Two-sided bounds on the π ionization energies of divinyl ether

Divinyl ether, C₄H₆O, is the planar all-trans zigzag CH₂–CH–O–CH–CH₂, numbered 1 to 5 in that order. Its chain bonds lie in the yz plane at ±30° to +y, with the even atoms towards +z, and all its angles are 120°. Its bonds, and their symmetric copies, are C1–C2 = 1.34, C2–O3 = 1.36 and C–H = 1.09 Å. Ĥ is the Coulomb Hamiltonian of 6 π electrons (32 more are frozen) in 5 orbitals: π₁² π₂² π₃² of Hartree–Fock (RHF) in cc-pVDZ, and the 2 virtual π combinations closest to the STO-3G space. Its rounded integrals define a finite-basis problem, not the continuum one. Energies are in eV, with totals counted from E(RHF) = −229.778 Eh. The Fock levels are π₁ −16.90 (70% on O3), π₂ −10.62, π₃ −8.70 (28% each on C1 and C5), π₄ 7.36 and π₅ 8.59 (26% each on C2 and C4). Percentages are uncertified weights of orbitals on atoms and, below, of vectors in excitations i → a of the RHF determinant (only the largest are listed).

ψ is the lowest of 28 ¹A₁ states (in C₂v). Bound the vertical ionization energies I₁ ≤ I₂ ≤ …, counted within each symmetry, to ²B₁ and ²A₂ states of C₄H₆O⁺ in the same orbitals, with trial spaces of up to n + 1 holes and n particles (1h, 2h1p, …) and sharp floors under higher levels. Bounds are rounded outwards. Widths are taken from the printed bounds; other table entries, intermediate steps and diagnostics use unrounded values.

As exceptions, the intervals for I + ε and comparisons between bounds come from the printed numbers. In the tables, the Ritz value θ₁ is an upper bound, and so is rounded up.

A converged Temple bound fixes ψ's energy at −1.4084. Counted from there, Ritz values θ_j are upper bounds on I_j. Let W be the Gram matrix of their residuals, with W₁₁ = σ₁². Let β_m be level m + 1, rounded down after an untimed diagonalization and proved by a Cholesky factorization, so that I_(m+1) ≥ β_m. If θ_m < β_m, the eigenvalues of the m×m matrix θ_j δ_jk − W_jk/√((β_m − θ_j)(β_m − θ_k)) are lower bounds on I₁ to I_m (Lehmann; Temple for m = 1).

²B₁ has 39 states, beginning with 92% π₃ hole, 40% π₁ hole, 45% π₁ hole and 48% π₂ π₃ → π₄, and β₁ = 15.00, β₂ = 16.49 and β₃ = 18.54. The bare π₃ hole has θ = 8.703 + 1.408, and 29% of its variance is from 2h1p terms; its largest part is 23% π₂ π₃² → π₄ π₅. At 3h2p, θ₁ = 8.871, θ₂ = 15.193, W₁₁ = 1.223, W₂₂ = 4.969 and |W₁₂| = 0.1014. Temple gives I₁ ≥ 8.871 − 1.223/(15.00 − 8.871) ≈ 8.67. For m = 2 the diagonal is 8.871 − 1.223/7.619 = 8.71 and 15.193 − 4.969/1.297 = 11.36, and the coupling 0.1014/√(7.619×1.297) = 0.0323, so I₁ ≥ 8.71 and I₂ ≥ 11.36.
space | size | ms | θ₁ | σ₁ | I₁ ≥ (m = 1) | I₁ ≥ (m = 2) | I₁ ≥ (m = 3) | I₂ without β₁ | I₃ without β₂
1h | 2 | 0.6 | 10.12 | 4.92 | 5.16 | – | – | ≤ 18.32 | –
2h1p | 11 | 0.7 | 9.68 | 4.32 | 6.17 | −4.16 | 0.82 | [7.70, 15.82] | [12.48, 17.37]
3h2p | 28 | 0.6 | 8.88 | 1.11 | 8.67 | 8.71 | 8.71 | [13.70, 15.20] | [15.12, 16.61]
4h3p | 37 | 0.9 | 8.847 | 0.604 | 8.787 | 8.798 | 8.807 | [14.79, 15.03] | [16.21, 16.52]
At 4h3p, m = 3 is 1.5 times as tight as Temple. At 2h1p, m = 2 is 3.9 times looser than Temple.

²A₂ has 36 states, beginning with 89% π₂ hole, 55% π₃² → π₄, 43% π₂ π₃ → π₅ and 26% π₂ π₃² → π₄², and β₁ = 15.22, β₂ = 18.24 and β₃ = 22.35. The bare π₂ hole has θ = 10.621 + 1.408, and 17% of its variance is from 2h1p terms; its largest part is 30% π₂² π₃ → π₄ π₅. At 2h1p, Temple gives I₁ ≥ 11.619 − 4.092²/(15.22 − 11.619) ≈ 6.96.
space | size | ms | θ₁ | σ₁ | I₁ ≥ (m = 1) | I₁ ≥ (m = 2) | I₁ ≥ (m = 3)
1h | 1 | 0.3 | 12.03 | 4.32 | 6.17 | – | –
2h1p | 10 | 0.5 | 11.62 | 4.09 | 6.96 | 9.08 | 9.95
3h2p | 26 | 0.7 | 10.85 | 1.01 | 10.61 | 10.66 | 10.72
4h3p | 35 | 0.8 | 10.817 | 0.398 | 10.780 | 10.795 | 10.802
At 2h1p, m = 3 is 2.8 times as tight as Temple.

The best bounds, including those from β, compare with Koopmans' theorem (ε is the Fock level, as rounded) as follows, for the distinct tabulated levels enclosed to within 2 eV:
state | largest part | I | width/I | Koopmans' −ε | I + ε
1 ²B₁ | 92% π₃ hole | [8.807, 8.847] | 0.45% | 8.70 | [0.107, 0.147]
1 ²A₂ | 89% π₂ hole | [10.802, 10.817] | 0.14% | 10.62 | [0.182, 0.197]
2 ²B₁ | 40% π₁ hole | [15.00, 15.03] | 0.20% | – | –
3 ²B₁ | 45% π₁ hole | [16.49, 16.52] | 0.18% | – | –